Delsarte–Yudin bounds for 50 particles on the sphere S² with the dome-shaped repulsion max(0, 1 − (r/1.7)²)²

N = 50 classical particles lie on the unit sphere in ℝ³, and r is the chord between two. The energy E sums max(0, 1 − (r/1.7)²)² over all 1225 pairs, and E₀ is its minimum. Particles may coincide.

Bounds are rounded outwards (lower ones down, upper ones up). Gaps and the slack on the trial come from the printed bounds.

Write max(0, 1 − (r/1.7)²)² as f(t), with t = x·y = 1 − r²/2. The zonal polynomials of S² are P₁ = t, P₂ = (3t² − 1)/2, P₃ = (5t³ − 3t)/2, P₄ = (35t⁴ − 30t² + 3)/8, P₅ = (63t⁵ − 70t³ + 15t)/8, … By the addition theorem, each structure factor S_k = 1 + (1/25) Σ_pairs P_k(t) is a sum of squares. For h = Σ c_k P_k,
E = 1250 c₀ − 25 h(1) + Σ_pairs (f − h) + 25 Σ_(k≥1) c_k S_k,
so E₀ ≥ 1250 c₀ − 25 h(1) if h ≤ f and c₁, c₂, … ≥ 0. Numerically f = 0.241 + 0.461 P₁ + 0.276 P₂ + 0.0360 P₃ − 0.0206 P₄ + 0.00554 P₅ + 0.00306 P₆ + … The negative P₄ term rules out h = f.

Linear programs find h, and interval arithmetic proves h ≤ f. The dual optimum (uncertified) gives a particle w partners at each contact point t, and its first negative S_k shows the least degree worth trying next.
degree | t (w) with w ≥ 0.01 | f(t) | lower bound | next S_k ≤ −0.002 (k ≤ 30) | seconds
1 | −0.02 (49) | 0.087 | 105 | S₂ = −23 | 0.05
2 | −1 (12.2), 0.306 (36.8) | 0, 0.27 | 247.9 | S₃ = −25 | 0.05
3 | −1 (8.3), 0 (33.3), 1 (7.3) | 0, 0.095, 1 | 262.365 | – | 0.04

The best of 300 descents puts the particles on 6 sites, to within r = 0.02: 2 sites holding 9 and 4 sites holding 8. Pairs of sites lie at t = −0.999 (×3), −0.036 (×1), −0.018 (×4), −0.001 (×2), 0.018 (×4), 0.039 (×1). Its S_k start 0.0063, 0.021, 0.15, 29, 0.072, 6.2. Its verified energy gives 262.365 ≤ E₀ ≤ 262.744. Random positions average 295.02, so the correlation energy (the amount that the upper bound saves) is 32.28. Relative to the correlation energy, the gap is 489% at degree 1, 46% at 2 and 1.2% at 3.

A short certificate is exactly
h = 0.22988 + 0.4705 P₁ + 0.2701 P₂ + 0.0295 P₃,
with h ≤ f proved on 13 subintervals. It has h(1) = 0.99998 against f(1) = 1, so E₀ ≥ 262.350. Its slack on the trial is 0.394. From unrounded values, the S_k supply 81.6% of that, including S₁ (18.8%), S₂ (35.5%) and S₃ (27.3%). The table shares out the rest, assigning the trial's pairs to the nearest local minimum of f − h.
t | P₁, P₂, P₃ | f | h | pairs | share of slack
−1 | −1, 1, −1 | 0 | −0.00002 | 208 | 8.6%
7×10⁻⁵ | 7×10⁻⁵, −0.5, −0.0001 | 0.09487 | 0.09486 | 833 | 8.9%
1 | 1, 1, 1 | 1.00000 | 0.99998 | 184 | 0.9%

The same h gives E₀ ≥ 0.11494N² − 0.49999N for every N.
N | lower | trial's sites × occupancy | upper
48 | 240.8222 | 6×8 | 240.8360
49 | 251.471 | 1×9 + 5×8 | 251.745
50 | 262.350 | 2×9 + 4×8 | 262.744
51 | 273.459 | 3×9 + 3×8 | 273.832
52 | 284.798 | 4×9 + 2×8 | 285.182

Must particles come close? If all pairs have r ≥ r₀, h ≤ f is only needed there, and degree 30 gives E ≥ 262.374 for r₀ = 0.02, E ≥ 262.419 for r₀ = 0.05 and E ≥ 262.895 for r₀ = 0.1. The last exceeds the upper bound, so every ground state has a pair with r < 0.1.